Barta bounds for the 3pσ level of Li²⁺ beside an antiproton at R = 8

An electron in ℝ³ has H = −½Δ − 3/r_A + 1/r_B in atomic units, with A and B fixed 8 apart. With ξ = (r_A+r_B)/8 and η = (r_B−r_A)/8, 3pσ is f(ξ)g(η), where f has one node and g has one node. We enclose its energy E without any integral.

Bounds are rounded outwards (lower ones down, upper ones up). Gaps come from the printed bounds.

For E = −(1/32)p², 2r_Ar_B(H−E) acts on fg as the sum of
X = −(ξ²−1)∂² − 2ξ∂ + p²(ξ²−1) − 16ξ and Y = −(1−η²)∂² + 2η∂ + p²(1−η²) − 32η.
X's second eigenvalue α and Y's second β grow with p and cancel at 3pσ, so α + β ≥ 0 at some p proves E ≥ −(1/32)p². Barta's inequality, applied between the nodes, keeps them within the ranges of Xf/f and Yg/g for trial functions with the right numbers of nodes. These ratios have poles unless Xf and Yg vanish at the nodes.

From below, take p = 3.52, t = (ξ−1)/(ξ+1) in [0,1), and f = (ξ+1)^(1.273) e^(−3.52ξ)h(t). Then Xf/f has the term (7.04×2.273 − 16)ξ ≥ 0.00192, and the rest is −10.2349 − 1.6205t − [t(1−t)²h″ + (1 − 13.534t − 1.546t²)h′]/h. Put h = (t−0.0733)exp(∫v dt) with v ≈ 0.0028, which makes Xf vanish at 0.0733. That makes the rest
3.4049 − 0.0264t − 0.0012t² − (8×10⁻⁶)t³,
which runs from 3.4049 at t = 0 to 3.3772 at 1. Adding the ξ term's 0.00192, α ≥ 3.379.
Put g = (η−0.898)exp(∫v dη) with v = ℓ + (η−0.898)(−0.815 + 0.508η − 0.175η²), where ℓ ≈ 4.6385 has the least degree that makes Yg vanish at 0.898. Then Yg/g = 12.3904 − 32η − 12.3904η² − (1−η²)(27.5700 − 12.3232η + 8.2351η² − 3.5707η³ + 0.8873η⁴ − 0.2328η⁵ + 0.0306η⁶) + 2η(5.3704 − 1.2712η + 0.6652η² − 0.175η³) − (−11.9608 − 8.2611η + 1.28η² − 1.016η³ + 0.35η⁴), the last bracket coming from differentiating the factor (η−0.898). That is
−3.2188 − 0.6749η + 3.1221η² − 6.4062η³ + 6.6478η⁴ − 3.3379η⁵ + 0.8567η⁶ − 0.2328η⁷ + 0.0306η⁸,
whose turning and end values are 18.0903 at η = −1, −3.2705 at 0.21 and −3.2134 at 1. So β ≥ −3.271, α + β ≥ 0.108, and E ≥ −(1/32)(3.52)² ≥ −0.3872. Here and below, coefficients are shown rounded, but each step and value uses the exact ones.

From above, take p = 3.48, and f = (ξ+1)^(1.298) e^(−3.48ξ)h(t). Then Xf/f has the term (6.96×2.298 − 16)ξ ≤ −0.00592, and the rest is −10.3321 − 1.6848t − [t(1−t)²h″ + (1 − 13.324t − 1.596t²)h′]/h. Put h = (t−0.0744)exp(∫v dt) with v ≈ 0.0011, which makes Xf vanish at 0.0744. That makes the rest
3.1077 − 0.0699t − 0.0004t² − (1×10⁻⁶)t³,
which runs from 3.1077 at t = 0 to 3.0373 at 1. Adding the ξ term's −0.00592, α ≤ 3.102.
Put g = (η−0.898)exp(∫v dη) with v = ℓ + (η−0.898)(−1.841 + 3.185η − 2.098η²), where ℓ ≈ 4.6385 has the least degree that makes Yg vanish at 0.898. Then Yg/g = 12.1104 − 32η − 12.1104η² − (1−η²)(34.8849 − 49.0186η + 79.5924η² − 74.0602η³ + 45.4207η⁴ − 21.2695η⁵ + 4.4016η⁶) + 2η(6.2917 − 4.7011η + 5.0690η² − 2.098η³) − (−14.0128 − 2.9071η − 0.514η² − 6.37η³ + 4.196η⁴)
= −8.7617 + 32.5091η − 65.7061η² + 41.5497η³ + 25.7796η⁴ − 52.7907η⁵ + 41.0191η⁶ − 21.2695η⁷ + 4.4016η⁸,
whose turning and end values are −3.2660 at η = −1, −56.4978 at −0.73, −3.2865 at 0.50, −3.3133 at 0.65, −3.1715 at 0.91 and −3.2689 at 1. So β ≤ −3.171, α + β ≤ −0.069, and E ≤ −(1/32)(3.48)² ≤ −0.3784.

At p = 3.52, α's floor 3.379 becomes −14.21 with the node 0.0733 at 0.0633 and 0.78 with the node 0.0733 at 0.0833. At p = 3.52, β's floor −3.271 becomes −12.96 with the node 0.898 at 0.848, −70.79 with the node 0.898 at 0.948, −4.00 without the coefficient −0.815, −4.00 without the coefficient 0.508 and −3.33 without the coefficient −0.175. Without (ξ+1)^(1.273), Xf/f would fall like −8.96ξ and give no bound.

Tuning p, the nodes and the polynomials in the two exponents, of the listed degrees in t and η, gives these bounds on E. It starts from a fit to the finite-difference results below. The slack is how far the floors lie under α and β at the true p.
degrees | lower | upper | gap/(−E) | slack under α, β | time
1, 1 | −0.394 | −0.066 | 85% | 0.0002, 0.5 | 0.2 s
1, 2 | −0.386 | −0.288 | 26% | 0.0002, 0.06 | 90 ms
2, 3 | −0.385 | −0.370 | 3.9% | 2×10⁻⁶, 0.01 | 0.2 s
2, 4 | −0.3841 | −0.3812 | 0.76% | 2×10⁻⁶, 0.002 | 0.2 s
3, 5 | −0.38399 | −0.38348 | 0.13% | <10⁻⁶, 0.0006 | 0.2 s
4, 7 | −0.383972 | −0.383898 | 0.019% | <10⁻⁶, 6×10⁻⁵ | 0.2 s
5, 9 | −0.3839728 | −0.3839634 | 0.0024% | <10⁻⁶, 0.0002 | 0.3 s

Finite differences, uncertified, give E ≈ −0.383970 and α = −β ≈ 3.288, with f vanishing at t ≈ 0.074 and g vanishing at η ≈ 0.898.